Raising a lower bound with T1 and T2 operators, a few at a time: 8 electrons in 6 orbitals of nitrosamine with its H4–N1–N2–O dihedral at 150°

Nitrosamine (H₂N₂O, SMILES NN=O, with its heavy atoms numbered from the left), turned about its N1–N2 bond so that the dihedral H4–N1–N2–O is 150° (from 0°). Bond lengths in Å: N1–N2 1.31; N1–H4 1.02. We keep 8 electrons in 6 localized RHF/cc-pVDZ orbitals, and freeze the other 16. Filled in the mean field: 1 = σ(N1–N2), 2 = σ(N1–H4), 3 = sp(N2), 4 = p(N1). Empty: 5 = σ*(N1–H4), 6 = σ*(N1–N2).

Let a_p and b_p remove an up and a down electron from orbital p, and E_pq = a_p†a_q + b_p†b_q. Then H = Σ h_pq E_pq + ½ Σ (pq|rs) (E_pq E_rs − δ_qr E_ps) is defined by these rounded integrals, with h_pq = h_qp and (pq|rs) = (qp|rs) = (rs|pq). Any others are set to zero. That can drop small repulsion integrals, apart from their mean field, which we add to h. With that and the rounding, this H is only a model of the active space. Energies are in millihartree.
h11 = −4945, h22 = −4205, h33 = −3753, h44 = −3906, h55 = −2998, h66 = −3686, h12 = −197, h13 = −216, h14 = −5, h15 = −14, h16 = −132, h23 = −36, h24 = −2, h25 = −596, h26 = −105, h34 = 32, h36 = 218, h56 = −35
(11|11) = 845, (11|22) = 470, (11|33) = 519, (11|44) = 567, (11|55) = 435, (11|66) = 751, (22|22) = 780, (22|33) = 290, (22|44) = 539, (22|55) = 678, (22|66) = 473, (33|33) = 808, (33|44) = 347, (33|55) = 268, (33|66) = 550, (44|44) = 603, (44|55) = 484, (44|66) = 544, (55|55) = 663, (55|66) = 436, (66|66) = 734
(12|12) = 18, (13|13) = 23, (14|14) = 52, (15|15) = 18, (16|16) = 186, (24|24) = 49, (25|25) = 163, (26|26) = 25, (36|36) = 40, (45|45) = 22, (46|46) = 29, (56|56) = 20
(11|12) = 20, (11|13) = 15, (11|15) = −22, (11|25) = 120, (11|26) = 41, (11|36) = −53, (22|12) = 17, (22|15) = 26, (22|16) = 113, (22|25) = 66, (22|36) = −34, (33|13) = 25, (33|16) = −136, (33|25) = 38, (33|26) = 27, (33|36) = 15, (44|12) = 19, (44|16) = 100, (44|25) = 127, (44|36) = −39, (44|56) = −14, (55|15) = 21, (55|16) = 103, (55|36) = −30, (66|12) = 14, (66|15) = −19, (66|16) = −18, (66|25) = 123, (66|26) = 30, (66|36) = −35
(12|15) = 13, (12|16) = 15, (12|25) = 16, (12|26) = 17, (12|56) = 13, (13|16) = −19, (13|36) = −23, (14|24) = 24, (14|46) = 25, (15|56) = 16, (16|25) = 49, (16|36) = −14, (16|56) = −13, (24|45) = 26, (24|46) = 16, (25|36) = −12, (25|56) = −12, (26|56) = 18

E₀ is the lowest energy of this finite-basis H for 8 electrons with total spin 0. ⟨H⟩ is linear in the moments γ_pq = ⟨E_pq⟩ and Γ(pq|rs) = ⟨E_pq E_rs⟩ − δ_qr γ_ps, the spin-free one- and two-electron reduced density matrices (RDMs). As H is real, we can take the state to be real, with γ_pq = γ_qp and Γ(pq|rs) = Γ(rs|pq) = Γ(qp|sr). Minimizing ⟨H⟩ over all values of the moments that meet a chosen set of necessary conditions is a semidefinite program, and gives a lower bound (the variational 2-RDM method, or bootstrap).

Our operators are the excitations E_pq, the triplet excitations M_pq = √6 b_p†a_q, the singlet pairs S_pq = b_q a_p + b_p a_q, the triplet pairs T_pq = √6 a_q a_p, the hole pairs S† and T†, and c_p = √2 a_p and c†. The square roots only clear fractions. Averaging a state over all directions of its spin leaves γ and Γ unchanged, so we always do so, for trial states too. Then γ and Γ determine the averages of our operators' products, through ⟨a_p†a_q⟩ = γ_pq/2, ⟨a_p†b_r†b_s a_q⟩ = [2Γ(pq|rs) + Γ(ps|rq)]/6 and ⟨a_p†a_r†a_s a_q⟩ = [Γ(pq|rs) − Γ(ps|rq)]/6, and the same with a and b exchanged.

The N-representability conditions that we impose are:
- Sum rules, two for the number of electrons and one for the total spin: Σ γ_pp = 8, Σ_r Γ(pq|rr) = 7γ_pq and Σ_r Γ(pr|rq) = −2γ_pq.
- The square O†O has ⟨O†O⟩ ≥ 0 for every real combination O of the operators in a chosen basis, so that their moment matrix ⟨A†B⟩ is positive semidefinite. It has a block for each type of operator, and the constant 1 counts as type E. Complete blocks give the P (S, T), Q (S†, T†) and G (E, M) conditions.

For a cubic operator O, the three-body terms cancel in the anticommutator {O†, O} = O†O + OO†, which we take as its square. So ⟨{O†, O}⟩ ≥ 0 is one more condition on the same moments (Erdahl). Cubic operators in the basis get blocks of their own, with entries ⟨{A†, B}⟩. The blocks Ec and Ma hold the products E_pq c_r (spin 1/2) and M_pq a_r (spin 3/2), and if complete they give the T2 condition. Sc and Ta hold S_pq c_r (spin 1/2) and T_pq a_r (spin 3/2), and give T1. Not all are independent, as S_pq c_r + S_qr c_p + S_rp c_q = 0.

This H is small enough to diagonalize, so we do that first. To make a trial state, we take the main kets of the exact lowest state, and optimize and round their amplitudes. This trial state, which we don't normalize, gives an upper bound. In its kets, pq creates the singlet pair a_p†b_q† + a_q†b_p†, and pp creates a_p†b_p†.
ψ = 1000|11 22 33 44⟩ − 84|11 33 44 55⟩ − 76|22 33 44 66⟩ − 21|11 22 44 66⟩ − 18|16 25 33 44⟩ − 16|11 22 33 66⟩ − 16|13 22 44 66⟩ − 12|11 22 33 55⟩ − 8|11 33 44 66⟩ + 7|11 25 36 44⟩ + 7|33 44 55 66⟩ − 6|11 25 33 44⟩ − 6|12 33 44 55⟩ − 6|22 33 44 55⟩ − 4|12 33 44 66⟩ − 3|11 22 36 44⟩ + 2|11 25 44 66⟩ − 2|11 26 33 44⟩ − 2|11 33 44 56⟩ + 2|11 44 55 66⟩ + 2|13 44 55 66⟩ − 2|16 22 33 44⟩ − |11 22 44 56⟩ − |11 23 44 55⟩ + |11 26 33 55⟩ + |11 33 55 66⟩ + |13 25 44 66⟩ − |15 26 33 44⟩ + |15 33 44 66⟩ + |16 22 35 44⟩ − |16 33 44 55⟩ − |22 33 44 56⟩ + |22 33 55 66⟩ + |26 33 44 55⟩
Its energy is U ≈ −19972.037, and its correlation energy, counted from its first ket, is 34. The orbitals hold 1.99, 1.98, 2.00, 2.00, 0.02 and 0.02 electrons, each rounded separately. By the gap we mean U minus the lower bound, and by a gain or loss a rise or fall of the lower bound. We also use E₀ to judge our progress and decide when to stop.

We start with every linear and quadratic operator in the basis. The bound is then −19972.829.

At each step we look for single operators or small groups that would rule out the current minimizer, and shortlist them, mainly by cheap estimates that use ψ. We try each candidate by solving again, and keep the one that raises the bound most per operator. Those that we show or work through are picked afterwards: the winner, and a sample that favours large gains and violations. Choices are made before rounding, and ties or very near ties are broken arbitrarily. Gains, losses and computed bounds follow from the rounded gaps, so a very small gain or loss shows as zero. Moments, matrix entries, weights and other diagnostics are each rounded from unrounded values, so they can disagree in the last digits, or show as zero when small. Numbers are computed in floating point unless they are called proved. Proved bounds are rounded outwards, and the windows between them come from the printed numbers, as do percentages. By the minimizer we mean the optimal moments, taken near their analytic centre if they aren't unique.

The dual solution is a certificate: it writes ⟨H⟩ as the bound plus nonnegative terms, such as weighted squares. A term's slack is its value in ψ, so the slacks add up to the gap and show where the bound, or ψ, falls short. In a tight certificate, an operator's square can therefore have a large weight only if the operator nearly annihilates ψ. A certificate's split into squares isn't unique, so squares that we quote in different places can come from different splits. If a square averages to −v at the minimizer, forcing it up to zero should raise the bound by about kv²/2, where k is its stiffness. A new operator often gains more than that, since it allows other squares too. One extra solve gives the stiffness of every square: 1/k = gᵀ(∇²Φ)⁻¹g, where g is the gradient of that average with respect to the independent moments, and Φ = −μ Σ log det is the interior-point solver's barrier, summed over the blocks and scalar inequalities, at the central path's point with μ = gap/200.

Step 1. The gap is 0.792. We try 12 candidates, and show 7.
Slack in each block or other part of the certificate, leaving out any that rounds to zero: E 0.31, M 0.06, S 0.12, S† 0.17, T† 0.13.
Terms with most slack, taking at most one from each block: the square of E25 − 0.91 E55 − 0.9 E22 − 0.77 E16 + … with weight 46 has 0.16; the square of T25† − 0.54 T16† − 0.05 T12† + 0.04 T15† + … with weight 168 has 0.09.
The off-diagonal moments that lower the minimizer's energy most, relative to ψ, are Γ(26|26) = −0.038 (−0.016 in ψ; coefficient 25 in ⟨H⟩, counting every term with this moment), Γ(16|44) = −0.0080 (−0.0064 in ψ; coefficient 200 in ⟨H⟩), Γ(25|25) = −0.1686 (−0.1666 in ψ; coefficient 163 in ⟨H⟩) and Γ(16|25) = −0.0726 (−0.0694 in ψ; coefficient 98 in ⟨H⟩).
add | lowest eigenvector of the enlarged matrix | eigenvalue −v | eigenvector's square in ψ | k | kv²/2 | gain
M12a5, M21a5 | M12a5 + 0.2 M21a5 | −0.0031 | 0.0011 | 25000 | 0.12 | 0.123
M12a5, M22a6 | 0.9 M12a5 − 0.4 M22a6 | −0.0013 | 0.00034 | 31000 | 0.026 | 0.024
M21a2, M62a5 | 0.7 M62a5 + 0.7 M21a2 | −0.0018 | 0.0015 | 17000 | 0.028 | 0.029
M41a4 | M41a4 | −0.00012 | 0 | 200000 | 0.001 | 0.001
S16c2, S22c5, S44c5 | 0.9 S22c5 − 0.4 S16c2 − 0.2 S44c5 | −0.0019 | 0.00083 | 18000 | 0.032 | 0.033
S26c5 | S26c5 | −0.00046 | 0.0014 | 10000 | 0.001 | 0.001
S55c2, S66c2 | S55c2 − 0.2 S66c2 | −0.0040 | 0.0029 | 11000 | 0.088 | 0.092
We keep M12a5 and M21a5. Since M21a5 puts an electron into the nearly full σ(N1–H4), and its adjoint puts an electron into the nearly full σ(N1–N2), both nearly annihilate ψ, and its square averages to only 0.077 there. The new certificate has M21a5 in the square of M12a5 + 0.16 M21a5, with weight 79.

Step 2. The gap is 0.669. We try 30 candidates, and show 8.
The minimizer has Γ(12|56) = −0.010 (−0.006 in ψ; coefficient 26 in ⟨H⟩) and Γ(12|12) = 0.0037 (0.0022 in ψ; coefficient 18 in ⟨H⟩). For A = M12a5, B = M11a6 and C = M21a5,
⟨{A†, A}⟩ = 3γ11 − 2Γ(11|22) − 2Γ(11|55) − Γ(12|21) − Γ(15|51) + Γ(22|55) − Γ(25|52) = 0.0017
⟨{A†, B}⟩ = Γ(12|65) − Γ(15|62) = 0, ⟨{B†, B}⟩ = 3γ11 − 3Γ(11|11) − Γ(11|66) − 2Γ(16|61) = 0.0018
⟨{A†, C}⟩ = −3Γ(12|12) = −0.0111, ⟨{B†, C}⟩ = −2Γ(12|56) − Γ(16|52) = 0.0081, ⟨{C†, C}⟩ = 3γ22 − 2Γ(11|22) + Γ(11|55) − Γ(12|21) − Γ(15|51) − 2Γ(22|55) − Γ(25|52) = 0.071
So O = A − 0.7B + 0.2C has ⟨{O†, O}⟩ = −0.0013, against 0.0018 in ψ.
Adding M11a6 would give the enlarged matrix the lowest eigenvalue −0.00088, whose eigenvector's square has stiffness 98000, which suggests a gain of 0.038. It gains 0.051.
Other candidates:
add | eigenvector | −v | in ψ | k | kv²/2 | gain
M21a2 | 0.9 M12a5 − 0.4 M21a2 + 0.2 M21a5 | −0.00036 | 0.0012 | 42000 | 0.003 | 0.007
M22a5, M65a6 | 0.7 M22a5 + 0.7 M65a6 + 0.1 M12a5 + … | −0.0030 | 0.0019 | 5900 | 0.027 | 0.026
M44a5 | 0.8 M44a5 − 0.6 M12a5 − 0.1 M21a5 | −0.00038 | 0.00020 | 110000 | 0.008 | 0.006
M51a5 | M12a5 + 0.2 M21a5 + 0.1 M51a5 | −0.00010 | 0.00054 | 430000 | 0.002 | 0.005
M52a5 | 0.8 M12a5 − 0.6 M52a5 + 0.1 M21a5 | −0.0011 | 0.00036 | 33000 | 0.020 | 0.028
M55a6 | 0.9 M55a6 + 0.5 M12a5 − 0.1 M21a5 | −0.0023 | 0.00074 | 8800 | 0.023 | 0.017
S15c2 | S15c2 | −0.0011 | 0.0020 | 10000 | 0.006 | 0.004
We keep M11a6, which takes two electrons from σ(N1–N2) and σ*(N1–N2) and puts one into σ(N1–N2).

Step 3. The gap is 0.618. We try 31 candidates, and show 6.
Gains from some candidates: E62c5 → 0.001; M13a6 → 0.020; M51a2 → 0.012; M52a5 → 0.023; M55a6 → 0.008; S15c2 → 0.000.
A larger group can help where its members can't. So when progress is slow, we may also add many of a block's operators at once, and repeatedly drop those that the certificate needs least. Of the groups along the way that are small enough for one step (never over 14) and keep over 15% of the gain that the pruning starts with, we take the one that gains most per operator. Blocks that are hardly violated or lack fewer than four operators are left out. A dash means that the operators added gain too little to be worth pruning, or that pruning left no such group. In blocks Ec, Ma and Sc the pruning starts from only 64 of the missing operators.
block | lowest eigenvalue if complete | missing operators | gain from all | group left by pruning | its gain | per operator
Ec | −0.0052 | 216 | 0.587 | E11c1, E22c1, E33c1, E44c6, E46c4, E51c5, E52c6, E55c1, E61c6, E62c5, E66c1 | 0.121 | 0.011
Ma | −0.0066 | 87 | 0.515 | M11a5, M12a6, M22a6, M23a5, M31a5, M31a6, M32a5, M32a6, M51a2, M52a3, M52a6, M62a5, M65a6 | 0.248 | 0.019
Sc | −0.0066 | 90 | 0.394 | S44c2, S55c2, S66c2 | 0.073 | 0.024
We keep S44c2, S55c2 and S66c2.

Step 4. The gap is 0.545. We try 30 candidates, and show 11.
Slack by part: E 0.17, M 0.09, S 0.05, S† 0.06, T† 0.09, Ma 0.05, Sc 0.04.
Terms with most slack: the square of E25 + 0.72 E16 − 0.21 E33 + 0.59 + … with weight 383 has 0.07; the square of T16† − 0.26 T25† + 0.13 T12† + 0.09 T26† + … with weight 172 has 0.05; the square of M12a5 − 0.39 M11a6 + 0.15 M21a5 with weight 70 has 0.05.
(a) The minimizer has γ55 = 0.0171 (0.0160 in ψ). For A = S55c2, B = S66c2, C = S44c2 and D = S22c1,
⟨{A†, A}⟩ = 8 − 4γ22 − 8γ55 + 4Γ(22|55) + 4Γ(55|55) = 0.00359
⟨{A†, B}⟩ = 4Γ(56|56) = 0.01415, ⟨{B†, B}⟩ = 8 − 4γ22 − 8γ66 + 4Γ(22|66) + 4Γ(66|66) = 0.100
⟨{A†, C}⟩ = 4Γ(45|45) = −0.1299, ⟨{B†, C}⟩ = 4Γ(46|46) = −0.135, ⟨{C†, C}⟩ = 8 − 4γ22 − 8γ44 + 4Γ(22|44) + 4Γ(44|44) = 7.93
⟨{A†, D}⟩ = −4Γ(15|25) = −0.043, ⟨{B†, D}⟩ = −4Γ(16|26) = −0.03, ⟨{C†, D}⟩ = −4Γ(14|24) = 0.00, ⟨{D†, D}⟩ = 8 − 4γ11 − 8γ22 + 4Γ(11|22) + 4Γ(22|22) = 7.89
So O = A − 0.12B + 0.014C + 0.005D has ⟨{O†, O}⟩ = −0.00019, against 0.00049 in ψ.
Adding S22c1 would give eigenvalue −0.00020 and stiffness 510000, so we expect 0.010. It gains 0.010.
(b) The minimizer has Γ(15|22) = −0.006 (0.000 in ψ; coefficient 52 in ⟨H⟩). For A = M12a5, B = M52a5 and C = M21a5,
⟨{A†, A}⟩ = 3γ11 − 2Γ(11|22) − 2Γ(11|55) − Γ(12|21) − Γ(15|51) + Γ(22|55) − Γ(25|52) = 0.0014
⟨{A†, B}⟩ = 3γ15 − Γ(12|25) − 2Γ(15|22) − 3Γ(15|55) = 0.0012, ⟨{B†, B}⟩ = 3γ55 − Γ(22|55) − 2Γ(25|52) − 3Γ(55|55) = 0.0005
⟨{A†, C}⟩ = −3Γ(12|12) = −0.009, ⟨{B†, C}⟩ = −3Γ(12|52) = 0.001, ⟨{C†, C}⟩ = 3γ22 − 2Γ(11|22) + Γ(11|55) − Γ(12|21) − Γ(15|51) − 2Γ(22|55) − Γ(25|52) = 0.07
So O = A − 0.9B + 0.1C has ⟨{O†, O}⟩ = −0.0016, against 0.00014 in ψ.
Adding M52a5 would give eigenvalue −0.0011 and stiffness 28000, so we expect 0.017. It gains 0.027.
Gains from other candidates: E62c5 → 0.002; M13a6 → 0.022; M55a6 → 0.010; M61a5 → 0.006; M62a6 → 0.014; S15c2 → 0.009; S16c5 → 0.003; S33c2 → 0.006; S55c6 → 0.004.
We keep M52a5, which takes two electrons from σ(N1–H4) and σ*(N1–H4) and puts one into σ*(N1–H4).

Step 5. The gap is 0.518. We try 30 candidates, and show 12.
(a) The minimizer has Γ(12|56) = −0.0083 (−0.0062 in ψ; coefficient 26 in ⟨H⟩) and Γ(15|62) = −0.0011 (−0.0005 in ψ; coefficient 0 in ⟨H⟩). For A = M12a5, B = M11a6, C = M13a6 and D = M21a5,
⟨{A†, A}⟩ = 3γ11 − 2Γ(11|22) − 2Γ(11|55) − Γ(12|21) − Γ(15|51) + Γ(22|55) − Γ(25|52) = 0.00135
⟨{A†, B}⟩ = Γ(12|65) − Γ(15|62) = 0.00008, ⟨{B†, B}⟩ = 3γ11 − 3Γ(11|11) − Γ(11|66) − 2Γ(16|61) = 0.00221
⟨{A†, C}⟩ = Γ(23|56) − Γ(26|53) = 0, ⟨{B†, C}⟩ = −3Γ(11|13) + Γ(13|66) − Γ(16|63) = 0.0074, ⟨{C†, C}⟩ = 3γ11 − 2Γ(11|33) − 2Γ(11|66) − Γ(13|31) − Γ(16|61) + Γ(33|66) − Γ(36|63) = 0.036
⟨{A†, D}⟩ = −3Γ(12|12) = −0.0091, ⟨{B†, D}⟩ = −2Γ(12|56) − Γ(16|52) = 0.0045, ⟨{C†, D}⟩ = 0, ⟨{D†, D}⟩ = 3γ22 − 2Γ(11|22) + Γ(11|55) − Γ(12|21) − Γ(15|51) − 2Γ(22|55) − Γ(25|52) = 0.074
So O = A − 0.9B + 0.2C + 0.2D has ⟨{O†, O}⟩ = −0.00053, against 0.0011 in ψ.
Adding M13a6 would give eigenvalue −0.00032 and stiffness 230000, so we expect 0.012. It gains 0.017.
(b) The minimizer has Γ(66|66) = 0.0145 (0.0141 in ψ) and Γ(16|52) = 0.0120 (0.0115 in ψ; coefficient 98 in ⟨H⟩). For A = E61c6, B = E66c1 and C = E52c6,
⟨{A†, A}⟩ = 2γ66 + Γ(11|66) + 2Γ(16|61) − Γ(66|66) = 0.02051
⟨{A†, B}⟩ = −γ66 − Γ(66|66) = −0.0304, ⟨{B†, B}⟩ = 2γ66 + 2Γ(66|66) = 0.0607
⟨{A†, C}⟩ = 2Γ(16|52) = 0.0241, ⟨{B†, C}⟩ = −Γ(16|52) = −0.0120, ⟨{C†, C}⟩ = 2γ55 + Γ(22|66) + 2Γ(25|52) − Γ(55|66) = 0.0562
So O = A + 0.4B − 0.33C has ⟨{O†, O}⟩ = −0.00072, against 0.0010 in ψ.
Adding E52c6, E61c6 and E66c1 would give eigenvalue −0.00055 and stiffness 120000, so we expect 0.018. They gain 0.019, though none of them helps alone.
Gains from other candidates: M21a2 and M62a5 → 0.013; M33a6 → 0.014; M44a5 → 0.004; M52a6 → 0.003; M55a6 → 0.009; M61a3 → 0.016; M62a6 → 0.005; S12c6 → 0.012; S22c1 → 0.012; S22c6 → 0.003.
We keep M13a6, which takes two electrons from sp(N2) and σ*(N1–N2) and puts one into σ(N1–N2). Since M13a6 puts an electron into the nearly full σ(N1–N2), and its adjoint puts an electron into the nearly full sp(N2), both nearly annihilate ψ, and its square averages to only 0.035 there. The new certificate has M13a6 in the square of M12a5 − 0.46 M11a6 − 0.22 M52a5 + 0.09 M13a6 + …, with weight 76, and its cross terms with M13a6 supply 20 of the coefficient 30 of Γ(11|13) in ⟨H⟩.

Step 6. The gap is 0.501. We try 48 candidates, and show 10.
The minimizer has γ55 = 0.0171 (0.0160 in ψ). For A = S55c2, B = S66c2, C = S36c2 and D = S44c2,
⟨{A†, A}⟩ = 8 − 4γ22 − 8γ55 + 4Γ(22|55) + 4Γ(55|55) = 0.00371
⟨{A†, B}⟩ = 4Γ(56|56) = 0.01480, ⟨{B†, B}⟩ = 8 − 4γ22 − 8γ66 + 4Γ(22|66) + 4Γ(66|66) = 0.104
⟨{A†, C}⟩ = 4Γ(35|65) = −0.00225, ⟨{B†, C}⟩ = −4γ36 + 2Γ(22|36) + 4Γ(36|66) = 0.0019, ⟨{C†, C}⟩ = 4 − 2γ22 − 2γ33 − 2γ66 + Γ(22|33) + Γ(22|66) + 2Γ(33|66) + 2Γ(36|63) = 0.026
⟨{A†, D}⟩ = 4Γ(45|45) = −0.1309, ⟨{B†, D}⟩ = 4Γ(46|46) = −0.134, ⟨{C†, D}⟩ = 4Γ(34|64) = 0.000, ⟨{D†, D}⟩ = 8 − 4γ22 − 8γ44 + 4Γ(22|44) + 4Γ(44|44) = 7.93
So O = A − 0.12B + 0.1C + 0.014D has ⟨{O†, O}⟩ = −0.00024, against 0.0010 in ψ.
Adding S36c2 would give eigenvalue −0.00024 and stiffness 34000, so we expect 0.001. It gains 0.003.
Other candidates:
add | eigenvector | −v | in ψ | k | kv²/2 | gain
M21a2 | 0.7 M11a6 − 0.6 M12a5 + 0.4 M21a2 − 0.1 M13a6 + … | −0.00073 | 0.0010 | 18000 | 0.005 | 0.012
M21a2, M52a6 | 0.8 M21a2 + 0.5 M11a6 − 0.2 M52a6 − 0.2 M12a5 + … | −0.0021 | 0.00060 | 7100 | 0.016 | 0.014
M22a6 | 0.6 M12a5 − 0.5 M22a6 − 0.5 M11a6 − 0.3 M52a5 + … | −0.00091 | 0.00025 | 14000 | 0.006 | 0.007
M55a6 | 0.7 M55a6 + 0.5 M12a5 − 0.3 M52a5 − 0.2 M11a6 + … | −0.0016 | 0.00039 | 4000 | 0.005 | 0.008
M55a6, M61a6 | 0.7 M55a6 − 0.5 M61a6 + 0.4 M12a5 − 0.2 M52a5 + … | −0.0025 | 0.00055 | 4800 | 0.015 | 0.015
M61a5 | 0.9 M12a5 − 0.4 M11a6 + 0.1 M21a5 − 0.03 M61a5 + … | −0.000070 | 0.00020 | 830000 | 0.002 | 0.005
S16c2, S22c5, S56c2 | 0.8 S55c2 + 0.4 S16c2 − 0.3 S22c5 − 0.1 S56c2 + … | −0.0011 | 0.0020 | 12000 | 0.007 | 0.013
S22c1 | S55c2 − 0.1 S66c2 + 0.006 S22c1 + … | −0.00025 | 0.00052 | 500000 | 0.016 | 0.013
S22c6 | S55c2 − 0.1 S66c2 + 0.03 S22c6 + … | −0.000085 | 0.00075 | 540000 | 0.002 | 0.004
We keep S22c1, which takes three electrons from σ(N1–N2) and σ(N1–H4).

Step 7. The gap is 0.488. We try 30 candidates, and show 8.
(a) The minimizer has γ55 = 0.0170 (0.0160 in ψ). For A = S55c2, B = S12c6, C = S66c2 and D = S44c2,
⟨{A†, A}⟩ = 8 − 4γ22 − 8γ55 + 4Γ(22|55) + 4Γ(55|55) = 0.00383
⟨{A†, B}⟩ = −2Γ(15|65) = 0.00130, ⟨{B†, B}⟩ = 4 − 2γ11 − 2γ22 − 2γ66 + 2Γ(11|22) + Γ(11|66) + 2Γ(12|21) + Γ(22|66) = 0.0053
⟨{A†, C}⟩ = 4Γ(56|56) = 0.01455, ⟨{B†, C}⟩ = 2γ16 − 2Γ(12|26) − 2Γ(16|22) − 2Γ(16|66) = −0.0019, ⟨{C†, C}⟩ = 8 − 4γ22 − 8γ66 + 4Γ(22|66) + 4Γ(66|66) = 0.104
⟨{A†, D}⟩ = 4Γ(45|45) = −0.1303, ⟨{B†, D}⟩ = −2Γ(14|64) = 0, ⟨{C†, D}⟩ = 4Γ(46|46) = −0.135, ⟨{D†, D}⟩ = 8 − 4γ22 − 8γ44 + 4Γ(22|44) + 4Γ(44|44) = 7.93
So O = A − 0.3B − 0.13C + 0.014D has ⟨{O†, O}⟩ = −0.00025, against 0.0014 in ψ.
Adding S12c6 would give eigenvalue −0.00043 and stiffness 91000, so we expect 0.008. It gains 0.015.
(b) The minimizer has Γ(12|26) = 0.0048 (0.0035 in ψ; coefficient 34 in ⟨H⟩). For A = M21a2, B = M11a6 and C = M52a6,
⟨{A†, A}⟩ = 3γ22 − Γ(11|22) − 2Γ(12|21) − 3Γ(22|22) = 0.0031
⟨{A†, B}⟩ = −2Γ(12|26) − Γ(16|22) = −0.0018, ⟨{B†, B}⟩ = 3γ11 − 3Γ(11|11) − Γ(11|66) − 2Γ(16|61) = 0.002
⟨{A†, C}⟩ = Γ(12|56) + 2Γ(16|52) = 0.0170, ⟨{B†, C}⟩ = −Γ(11|25) − 2Γ(12|51) = 0.000, ⟨{C†, C}⟩ = 3γ55 − 2Γ(22|55) + Γ(22|66) − Γ(25|52) − Γ(26|62) − 2Γ(55|66) − Γ(56|65) = 0.075
So O = A + 0.5B − 0.2C has ⟨{O†, O}⟩ = −0.0020, against 0.0014 in ψ.
Adding M21a2 and M52a6 would give eigenvalue −0.0022 and stiffness 6600, so we expect 0.016. They gain 0.014, and separately they gain 0.012 and 0.004.
Gains from other candidates: M11a2 → 0.006; M21a2 and M62a5 → 0.014; M22a6 and M61a6 → 0.014; M55a6 → 0.008; S16c2 → 0.014; S22c6 → 0.005.
We keep S12c6, which takes three electrons from σ(N1–N2), σ(N1–H4) and σ*(N1–N2).

Step 8. The gap is 0.473. We try 48 candidates, and show 4.
Gains from some candidates: M11a2 → 0.007; M62a6 → 0.009; S33c2 → 0.008; S55c1 → 0.007.
We again add many operators at once and prune them. In blocks Ec, Ma and Sc the pruning starts from only 64 of the missing operators.
block | lowest eigenvalue if complete | missing operators | gain from all | group left by pruning | its gain | per operator
Ec | −0.0041 | 216 | 0.442 | E52c6, E55c1, E61c6, E66c1 | 0.044 | 0.011
Ma | −0.0056 | 85 | 0.370 | M11a5, M12a6, M22a6, M23a5, M31a5, M32a6, M51a2, M52a6, M62a5, M65a6 | 0.130 | 0.013
Sc | −0.0053 | 85 | 0.254 | S11c2, S33c1, S44c1, S66c1, S66c3 | 0.094 | 0.019
We keep S11c2, S33c1, S44c1, S66c1 and S66c3.

Step 9. The gap is 0.379. We try 30 candidates, and show 10.
(a) The minimizer has Γ(14|42) = −0.0020 (−0.0016 in ψ; coefficient 48 in ⟨H⟩) and Γ(44|55) = 0.0322 (0.0315 in ψ). For A = M44a5, B = M12a5 and C = M21a5,
⟨{A†, A}⟩ = 3γ44 − 3Γ(44|44) − Γ(44|55) − 2Γ(45|54) = −0.00005
⟨{A†, B}⟩ = −Γ(12|44) − 2Γ(14|42) = 0.00042, ⟨{B†, B}⟩ = 3γ11 − 2Γ(11|22) − 2Γ(11|55) − Γ(12|21) − Γ(15|51) + Γ(22|55) − Γ(25|52) = 0.0012
⟨{A†, C}⟩ = −Γ(12|44) − 2Γ(14|42) = 0.0004, ⟨{B†, C}⟩ = −3Γ(12|12) = −0.0079, ⟨{C†, C}⟩ = 3γ22 − 2Γ(11|22) + Γ(11|55) − Γ(12|21) − Γ(15|51) − 2Γ(22|55) − Γ(25|52) = 0.072
So O = A − 0.6B − 0.1C has ⟨{O†, O}⟩ = −0.00043, against 0.00022 in ψ.
Adding M44a5 would give eigenvalue −0.00041 and stiffness 160000, so we expect 0.013. It gains 0.012.
(b) The minimizer has Γ(22|66) = 0.0261 (0.0291 in ψ). For A = S26c5, B = S66c1 and C = S66c3,
⟨{A†, A}⟩ = 4 − 2γ22 − 2γ55 − 2γ66 + Γ(22|55) + 2Γ(22|66) + 2Γ(26|62) + Γ(55|66) = −0.0004
⟨{A†, B}⟩ = 2Γ(15|62) = −0.0021, ⟨{B†, B}⟩ = 8 − 4γ11 − 8γ66 + 4Γ(11|66) + 4Γ(66|66) = 0.009
⟨{A†, C}⟩ = 2Γ(26|53) = 0.0008, ⟨{B†, C}⟩ = −4γ13 + 4Γ(13|66) = 0.013, ⟨{C†, C}⟩ = 8 − 4γ33 − 8γ66 + 4Γ(33|66) + 4Γ(66|66) = 0.05
So O = A + 0.3B − 0.1C has ⟨{O†, O}⟩ = −0.0013, against 0.0013 in ψ.
Adding S26c5 would give eigenvalue −0.0021 and stiffness 6200, so we expect 0.014. It gains 0.011.
Gains from other candidates: M21a2 → 0.003; M55a6 → 0.011; S12c5 → 0.007; S15c2 → 0.008; S25c6, S26c5 and S55c1 → 0.035; S33c2 → 0.003; S55c1 → 0.008; S56c2 → 0.003.
We keep M44a5, which takes two electrons from p(N1) and σ*(N1–H4) and puts one into p(N1). The new certificate has M44a5 in the square of M12a5 − 0.83 M44a5 − 0.71 M11a6 − 0.29 M52a5 + …, with weight 23.

Step 10. The gap is 0.367. We try 30 candidates, and show 8.
Slack by part: E 0.133, M 0.071, S 0.015, S† 0.044, T† 0.049, Ma 0.015, Sc 0.040.
Terms with most slack: the square of E25 + 0.8 E16 − 0.21 E33 + 0.48 + … with weight 361 has 0.07; the square of M11 + 0.99 M66 + 0.41 M33 − 0.36 M55 + … with weight 84 has 0.033.
add | eigenvector | −v | in ψ | k | kv²/2 | gain
M21a2 | 0.6 M12a5 − 0.6 M11a6 − 0.4 M21a2 + 0.1 M13a6 + … | −0.00029 | 0.00075 | 38000 | 0.002 | 0.004
M55a6 | 0.8 M55a6 + 0.4 M12a5 − 0.4 M11a6 − 0.2 M52a5 + … | −0.0031 | 0.00045 | 2300 | 0.011 | 0.014
S15c2 | 0.7 S15c2 − 0.6 S66c1 − 0.3 S55c2 + 0.1 S66c3 + … | −0.00070 | 0.0011 | 11000 | 0.003 | 0.007
S15c6 | 0.7 S55c2 + 0.7 S15c6 − 0.09 S66c1 + 0.04 S12c6 + … | −0.0012 | 0.00032 | 7400 | 0.005 | 0.005
S25c1 | 0.8 S66c1 + 0.6 S55c2 + 0.2 S25c1 − 0.1 S66c3 + … | −0.00032 | 0.00041 | 43000 | 0.002 | 0.007
S25c6, S26c5, S55c1 | 0.6 S26c5 + 0.5 S66c1 − 0.5 S25c6 + 0.2 S55c1 + … | −0.0039 | 0.00070 | 1700 | 0.013 | 0.036
S26c5 | 0.8 S26c5 + 0.6 S66c1 − 0.1 S66c3 − 0.09 S12c6 + … | −0.0023 | 0.00040 | 6000 | 0.016 | 0.013
S56c2 | 0.7 S66c1 − 0.5 S55c2 + 0.3 S56c2 − 0.2 S66c3 + … | −0.00056 | 0.00046 | 16000 | 0.003 | 0.004
We keep M55a6, which takes two electrons from σ*(N1–H4) and σ*(N1–N2) and puts one into σ*(N1–H4).

Step 11. The gap is 0.353. We try 52 candidates, and show 13.
(a) The minimizer has Γ(66|66) = 0.0145 (0.0141 in ψ) and Γ(55|66) = 0.005 (0.002 in ψ). For A = M61a6, B = M63a6 and C = M65a6,
⟨{A†, A}⟩ = 3γ66 − Γ(11|66) − 2Γ(16|61) − 3Γ(66|66) = 0.0003
⟨{A†, B}⟩ = −Γ(13|66) − 2Γ(16|63) = 0.0014, ⟨{B†, B}⟩ = 3γ66 − Γ(33|66) − 2Γ(36|63) − 3Γ(66|66) = 0.0032
⟨{A†, C}⟩ = −Γ(15|66) − 2Γ(16|65) = −0.0010, ⟨{B†, C}⟩ = −Γ(35|66) − 2Γ(36|65) = 0.0009, ⟨{C†, C}⟩ = 3γ66 − Γ(55|66) − 2Γ(56|65) − 3Γ(66|66) = 0.0030
So O = A − 0.5B + 0.4C has ⟨{O†, O}⟩ = −0.0010, against 0.00061 in ψ.
Adding M61a6, M63a6 and M65a6 would give eigenvalue −0.0011 and stiffness 9100, so we expect 0.006. They gain 0.031, and separately they gain 0.001, 0.001 and 0.002.
(b) The minimizer has Γ(55|66) = 0.005 (0.002 in ψ) and Γ(55|55) = 0.0152 (0.0145 in ψ). For A = M51a5, B = M62a5, C = M55a6 and D = M52a6,
⟨{A†, A}⟩ = 3γ55 − Γ(11|55) − 2Γ(15|51) − 3Γ(55|55) = 0.0053
⟨{A†, B}⟩ = −2Γ(12|65) − Γ(15|62) = 0.0016, ⟨{B†, B}⟩ = 3γ66 + Γ(22|55) − 2Γ(22|66) − Γ(25|52) − Γ(26|62) − 2Γ(55|66) − Γ(56|65) = 0.0015
⟨{A†, C}⟩ = 2Γ(15|56) + Γ(16|55) = −0.0006, ⟨{B†, C}⟩ = 3Γ(26|56) = −0.0008, ⟨{C†, C}⟩ = 3γ55 − 3Γ(55|55) − Γ(55|66) − 2Γ(56|65) = 0.0039
⟨{A†, D}⟩ = Γ(12|56) − Γ(16|52) = −0.0195, ⟨{B†, D}⟩ = −3Γ(56|56) = −0.0093, ⟨{C†, D}⟩ = −3Γ(25|55) + Γ(25|66) − Γ(26|65) = −0.0044, ⟨{D†, D}⟩ = 3γ55 − 2Γ(22|55) + Γ(22|66) − Γ(25|52) − Γ(26|62) − 2Γ(55|66) − Γ(56|65) = 0.076
So O = A + 0.9B + 0.6C + 0.4D has ⟨{O†, O}⟩ = −0.0030, against 0.0023 in ψ.
Adding M51a5, M52a6 and M62a5 would give eigenvalue −0.0019 and stiffness 7100, so we expect 0.013. They gain 0.021, and separately they gain 0.002, 0.001 and 0.004.
Gains from other candidates: M12a6, M32a6 and M65a6 → 0.010; M12a6 and M65a6 → 0.006; M21a2 → 0.003; M52a6 and M62a5 → 0.013; S15c2 → 0.008; S16c5 and S36c5 → 0.006; S22c6 and S25c1 → 0.013; S25c1 → 0.010; S25c1 and S26c5 → 0.019; S26c5 → 0.010; S56c2 → 0.004.
We keep M61a6, M63a6 and M65a6.

Step 12. The gap is 0.322. We try 33 candidates, and show 8.
(a) The minimizer has Γ(55|66) = 0.006 (0.002 in ψ). For A = M62a5, B = M55a6, C = M21a5 and D = M52a6,
⟨{A†, A}⟩ = 3γ66 + Γ(22|55) − 2Γ(22|66) − Γ(25|52) − Γ(26|62) − 2Γ(55|66) − Γ(56|65) = 0.0011
⟨{A†, B}⟩ = 3Γ(26|56) = −0.00037, ⟨{B†, B}⟩ = 3γ55 − 3Γ(55|55) − Γ(55|66) − 2Γ(56|65) = 0.0042
⟨{A†, C}⟩ = −3Γ(12|62) = 0.0001, ⟨{B†, C}⟩ = Γ(12|56) + 2Γ(16|52) = 0.0167, ⟨{C†, C}⟩ = 3γ22 − 2Γ(11|22) + Γ(11|55) − Γ(12|21) − Γ(15|51) − 2Γ(22|55) − Γ(25|52) = 0.074
⟨{A†, D}⟩ = −3Γ(56|56) = −0.0093, ⟨{B†, D}⟩ = −3Γ(25|55) + Γ(25|66) − Γ(26|65) = −0.0044, ⟨{C†, D}⟩ = 0, ⟨{D†, D}⟩ = 3γ55 − 2Γ(22|55) + Γ(22|66) − Γ(25|52) − Γ(26|62) − 2Γ(55|66) − Γ(56|65) = 0.075
So O = A + 0.9B − 0.2C + 0.2D has ⟨{O†, O}⟩ = −0.0016, against 0.0017 in ψ.
Adding M52a6 and M62a5 would give eigenvalue −0.0011 and stiffness 23000, so we expect 0.014. They gain 0.023, and separately they gain 0.004 and 0.003.
(b) The minimizer has Γ(26|62) = −0.0135 (−0.0146 in ψ; coefficient 25 in ⟨H⟩) and Γ(55|55) = 0.0151 (0.0145 in ψ). For A = M22a6, B = M52a5 and C = M21a5,
⟨{A†, A}⟩ = 3γ22 − 3Γ(22|22) − Γ(22|66) − 2Γ(26|62) = 0.00500
⟨{A†, B}⟩ = −2Γ(25|56) − Γ(26|55) = −0.000398, ⟨{B†, B}⟩ = 3γ55 − Γ(22|55) − 2Γ(25|52) − 3Γ(55|55) = 0.00016
⟨{A†, C}⟩ = Γ(12|56) − Γ(16|52) = −0.01898, ⟨{B†, C}⟩ = −3Γ(12|52) = 0.00084, ⟨{C†, C}⟩ = 3γ22 − 2Γ(11|22) + Γ(11|55) − Γ(12|21) − Γ(15|51) − 2Γ(22|55) − Γ(25|52) = 0.0738
So O = A + 0.9B + 0.25C has ⟨{O†, O}⟩ = −0.000086, against 0.0010 in ψ.
Adding M22a6 would give eigenvalue −0.00017 and stiffness 52000, so we expect 0.001. It gains 0.003.
Gains from other candidates: M51a5 → 0.002; M61a2 → 0.008; S12c5 → 0.008; S22c6 → 0.006; S25c6 → 0.007; S55c1 → 0.008.
We keep M52a6 and M62a5.

Step 13. The gap is 0.299. We try 51 candidates, and show 5.
Gains from some candidates: M22a3 and M51a5 → 0.013; M23a5 → 0.006; M51a5 → 0.007; S25c1, S25c6 and S36c2 → 0.009; S44c3 → 0.007.
We again add many operators at once and prune them. In blocks Ec, Ma and Sc the pruning starts from only 64 of the missing operators.
block | lowest eigenvalue if complete | missing operators | gain from all | group left by pruning | its gain | per operator
Ec | −0.0025 | 216 | 0.268 | – | – | –
Ma | −0.0029 | 78 | 0.202 | M11a5, M12a6, M22a6, M23a5, M31a5, M32a6, M61a2 | 0.065 | 0.0093
Sc | −0.0030 | 80 | 0.107 | S22c3, S44c3, S55c1 | 0.016 | 0.0053
We keep M11a5, M12a6, M22a6, M23a5, M31a5, M32a6 and M61a2.

At steps 5 and 9 we also tried adding many operators at once and pruning them, but got no better small group. With 29 operators added, the bound is −19972.271 and the gap is 0.234. We stop here to keep the program small.

To judge what completing one block would gain, we can add up kv²/2 over the negative eigenvectors that it would have at the last minimizer:
block | lowest eigenvalue | Σ kv²/2 | gain
Ec | −0.0014 | 0.34 | 0.203
Ma | −0.0016 | 0.082 | 0.137
Sc | −0.0018 | 0.034 | 0.062
Ta | 0.0002 | 0 | 0.000
Completing every cubic block would leave a gap of 0.031.

To see which of the first 12 choices still matter, we take each out of the final basis in turn:
operators | gain when added | loss if removed now
M12a5, M21a5 | 0.123 | 0.081
M11a6 | 0.051 | 0.007
S44c2, S55c2, S66c2 | 0.073 | 0.107
M52a5 | 0.027 | 0.020
M13a6 | 0.017 | 0.009
S22c1 | 0.013 | 0.086
S12c6 | 0.015 | 0.015
S11c2, S33c1, S44c1, S66c1, S66c3 | 0.094 | 0.066
M44a5 | 0.012 | 0.014
M55a6 | 0.014 | 0.011
M61a6, M63a6, M65a6 | 0.031 | 0.075
M52a6, M62a5 | 0.023 | 0.036

Call an orbital full if it holds over 1.5 electrons in ψ, empty if under 0.5, and otherwise half-full. This is what the bound loses when a whole class of operators is taken out of the basis, leaving aside the constant and any linear operators:
block | takes electrons from | puts them into | operators | loss
Ma | empty, full | full | 11 | 0.153
Ma | empty, full | empty | 5 | 0.080
Ma | empty, empty | empty | 2 | 0.059
Ma | full, full | empty | 1 | 0.014
Sc | full, full, full | – | 5 | 0.107
Sc | empty, full, full | – | 1 | 0.015
Sc | empty, empty, full | – | 4 | 0.107

A cheaper search takes the candidate with the highest score per operator at each step, without trying the others. Let −v be the lowest eigenvalue that the candidate's block would have at the minimizer, and s the average in ψ of that eigenvector's square. To offset the factors √6, we divide the violations in blocks Ma and Ta by 1.5 before comparing them. From the same start, each score picks up to 15 operators, and stops sooner if it finds no candidate that fits. These are its picks, and the gap after each:
By the violation v: S55c2 and S66c2 → 0.700; S44c2 → 0.631; S15c6 → 0.617; S16c5 → 0.593; S11c5 and S16c2 → 0.575; S11c6, S13c6, S25c1 and S44c6 → 0.499; S26c5 → 0.489; S15c2 → 0.461; S22c6 → 0.456; S35c2 → 0.448.
By the relative violation v/(v + s): M41a4 → 0.791; M42a4 → 0.790; M43a4 → 0.790; M44a5 → 0.786; M44a6 → 0.785; M43a6 → 0.785; M63a4 → 0.785; M41a5 → 0.785; M11a4 → 0.785; M12a5 and M22a6 → 0.756; M21a5 → 0.654; M52a5 → 0.626; M55a6 → 0.555; M32a5 → 0.543.
By their product v²/(v + s): S55c2 and S66c2 → 0.700; S44c2 → 0.631; S15c6 → 0.617; S16c5 → 0.593; S11c5 and S16c2 → 0.575; S11c6, S13c6, S25c1 and S44c6 → 0.499; S35c6 → 0.488; S15c2 → 0.459; S25c6 and S55c1 → 0.447.
By the estimate kv²/2, capped at gap × v/(v + s): S55c2 and S66c2 → 0.700; S44c2 → 0.631; S15c6 and S26c1 → 0.596; S56c1 → 0.578; S11c6, S13c6, S25c1 and S44c6 → 0.495; S12c5 → 0.460; S33c2 → 0.434; S22c1 → 0.415; S33c6 → 0.402; S25c6 → 0.390.
The search above, which also added many operators at once and pruned them, left 0.379 after 15 operators.

The sum-of-squares certificate for the conditions that we chose, rounded to rational numbers and verified in exact arithmetic, proves E₀ ≥ −19972.272. These are some of its main squares:
weight | operator | slack
433 | E16 + 0.28 E25 + 0.13 E31 − 0.1 E33 + … | 0.041
268 | S11† + 0.22 S12† − 0.18 S36† + 0.17 S13† + … | 0.004
230 | S22† + 0.08 S55† + 0.07 S12† + 0.07 S25† + … | 0.006
86 | S55c2 + 0.95 S66c1 − 0.19 S66c3 − 0.08 S12c6 + … | 0.025
68 | M22a6 + 0.27 M21a5 − 0.19 M44a5 − 0.17 M55a6 + … | 0.012
60 | M65a6 + 0.49 M11a5 − 0.37 M44a5 + 0.32 M12a6 + … | 0.013
To see why S22† and S55† go together, note that S22†|11 33 44 55⟩ = S55†|11 22 33 44⟩. These kets have amplitudes −84 and 1000 in ψ, so they cancel in S22† + 0.084 S55†. Its square averages to 0.00031 in ψ, against 0.028 for S22† alone.

With the trial state, we have proved −19972.272 ≤ E₀ ≤ −19972.037, a window of 0.235, or 0.69% of ψ's correlation energy. Our earlier diagonalization gave E₀ ≈ −19972.064, so the lower bound is off by 0.208 and the upper by 0.027.